Bottom of the lowest band, from local energies, in a hexagonal lattice with space group P6̄m2

A particle in the infinite continuum has H = −∇² + V, where

V = −0.3 C₁ + 0.5 C₂
C₁ = sin x − sin y − sin(x − y)
C₂ = [sin x − sin y − sin(x − y)] cos z

The coordinates are the phases bᵢ·r of the cell's reciprocal basis, so ∇² = ∂x² + ∂x∂y + ∂y² + 0.25∂z², with energies in units of ħ²b₁²/2m. Reciprocal vectors G = (h, j, l) have integer entries, and |G|² = h² + hj + j² + 0.25l². Bound the least energy E₀, which is measured from V's mean.

Bounds are rounded outwards (lower ones down, upper ones up). Percentages come from the printed numbers.

Term by term V ≥ −(0.3×3 + 0.5×3) = −2.4, and subdividing the cell proves V ≥ v = −2.08. To improve on E₀ ≥ −2.08, write H = (∇ + ∇S)†·(∇ + ∇S) + ε, with S real and periodic. Here ε = V + ∇²S − |∇S|² is the local energy of exp(−S). The first term is nonnegative and annihilates exp(−S), so min ε ≤ E₀ ≤ max ε (Barta).

Build S from C₁ and C₂. Each symmetrized wave C below has −∇²C = tC, so its coefficient in ∇Cᵢ·∇Cⱼ is that in CᵢCⱼ times (tᵢ + tⱼ − t)/2.

wave | t | size at most
C₁ | 1 | 3
C₂ | 1.25 | 3
C₃ = cos z | 0.25 | 1
C₄ = cos x + cos y + cos(x − y) | 1 | 3
C₅ = cos 2z | 1 | 1
C₆ = [cos x + cos y + cos(x − y)] cos z | 1.25 | 3
C₇ = [cos x + cos y + cos(x − y)] cos 2z | 2 | 3
C₈ = cos(2x − y) + cos(x − 2y) + cos(x + y) | 3 | 3
C₉ = [cos(2x − y) + cos(x − 2y) + cos(x + y)] cos z | 3.25 | 3
C₁₀ = cos 2x + cos 2y + cos(2x − 2y) | 4 | 3
C₁₁ = [cos(2x − y) + cos(x − 2y) + cos(x + y)] cos 2z | 4 | 3
C₁₂ = [cos 2x + cos 2y + cos(2x − 2y)] cos z | 4.25 | 3
C₁₃ = [cos 2x + cos 2y + cos(2x − 2y)] cos 2z | 5 | 3

C₁² = 3/2 − C₄ + C₈ − (1/2) C₁₀, so |∇C₁|² = 3/2 − (1/2) C₄ − (1/2) C₈ + (1/2) C₁₀
C₁C₂ = (3/2) C₃ − C₆ + C₉ − (1/2) C₁₂, so ∇C₁·∇C₂ = (3/2) C₃ − (1/2) C₆ − (1/2) C₉ + (1/2) C₁₂
C₂² = 3/4 − (1/2) C₄ + (3/4) C₅ − (1/2) C₇ + (1/2) C₈ − (1/4) C₁₀ + (1/2) C₁₁ − (1/4) C₁₃, so |∇C₂|² = 15/16 − (3/8) C₄ + (9/16) C₅ − (1/8) C₇ − (1/8) C₈ + (3/16) C₁₀ − (3/8) C₁₁ + (5/16) C₁₃

For S = s₁C₁ + s₂C₂, ε has mean −1.5 s₁² − 0.9375 s₂², and its terms include C₁ times −0.3 − s₁ and C₂ times 0.5 − 1.25 s₂.

The coefficients −0.3 and 0.4 would make ∇²S cancel V. Tuned for a term-by-term estimate, S = 0.31 C₂ gives
ε = −0.09009375 − 0.3 C₁ + 0.1125 C₂ + 0.0360375 C₄ − 0.05405625 C₅ + 0.0120125 C₇ + 0.0120125 C₈ − 0.01801875 C₁₀ + 0.0360375 C₁₁ − 0.03003125 C₁₃.
The waves add up to at most 1.7241 in size, so E₀ ≥ −1.815.

Tuned for the true minimum, S = −0.05 C₁ + 0.35 C₂ gives
ε = −0.11859375 − 0.25 C₁ + 0.0625 C₂ + 0.0525 C₃ + 0.0471875 C₄ − 0.06890625 C₅ − 0.0175 C₆ + 0.0153125 C₇ + 0.0165625 C₈ − 0.0175 C₉ − 0.02421875 C₁₀ + 0.0459375 C₁₁ + 0.0175 C₁₂ − 0.03828125 C₁₃.
Subdivision proves −0.889 ≤ ε ≤ 0.82 everywhere.

Since min ε is concave in S, it can be maximized numerically, and then proved by subdivision. The listed waves join S in order of their terms' sizes in the last ε above. The shortfall is measured from the upper end of −0.5042 ≤ E₀ ≤ −0.5041, which Ritz's method and a Schur complement give in 824 fully symmetric functions (the ground state is positive, so it has that symmetry).

waves in S | rounded coefficients of C₁, C₂ | E₀ ≥ | relative shortfall | time
C₁ and C₂ | −0.050, 0.36 | −0.888 | 76% | 42 ms
+ C₄, C₁₁ | −0.041, 0.40 | −0.733 | 45% | 0.2 s
+ C₅, C₁₀, C₁₃ | −0.12, 0.40 | −0.664 | 32% | 0.6 s
+ C₃, C₆, C₇, C₈, C₉, C₁₂ | −0.30, 0.23 | −0.573 | 14% | 3.0 s
+ 13 more from the previous row's ε | −0.32, 0.27 | −0.537 | 6.5% | 0.7 s

Add one wave to C₁ and C₂ and optimize again, for six of the eleven others. C₃ with a rounded coefficient of 0.85 gives E₀ ≥ −0.755 (removing 35% of the shortfall), C₄ with 0.12 gives −0.792 (25%), C₅ with −0.14 gives −0.811 (20%), C₁₀ with −0.021 gives −0.769 (31%), C₁₁ with 0.017 gives −0.856 (8.3%) and C₁₃ with −0.017 gives −0.749 (36%).

Second-order perturbation theory gives −0.3²×(3/2)/1 − 0.5²×(3/4)/1.25 ≈ −0.2850, which is provably too high, by about 43% of |E₀|.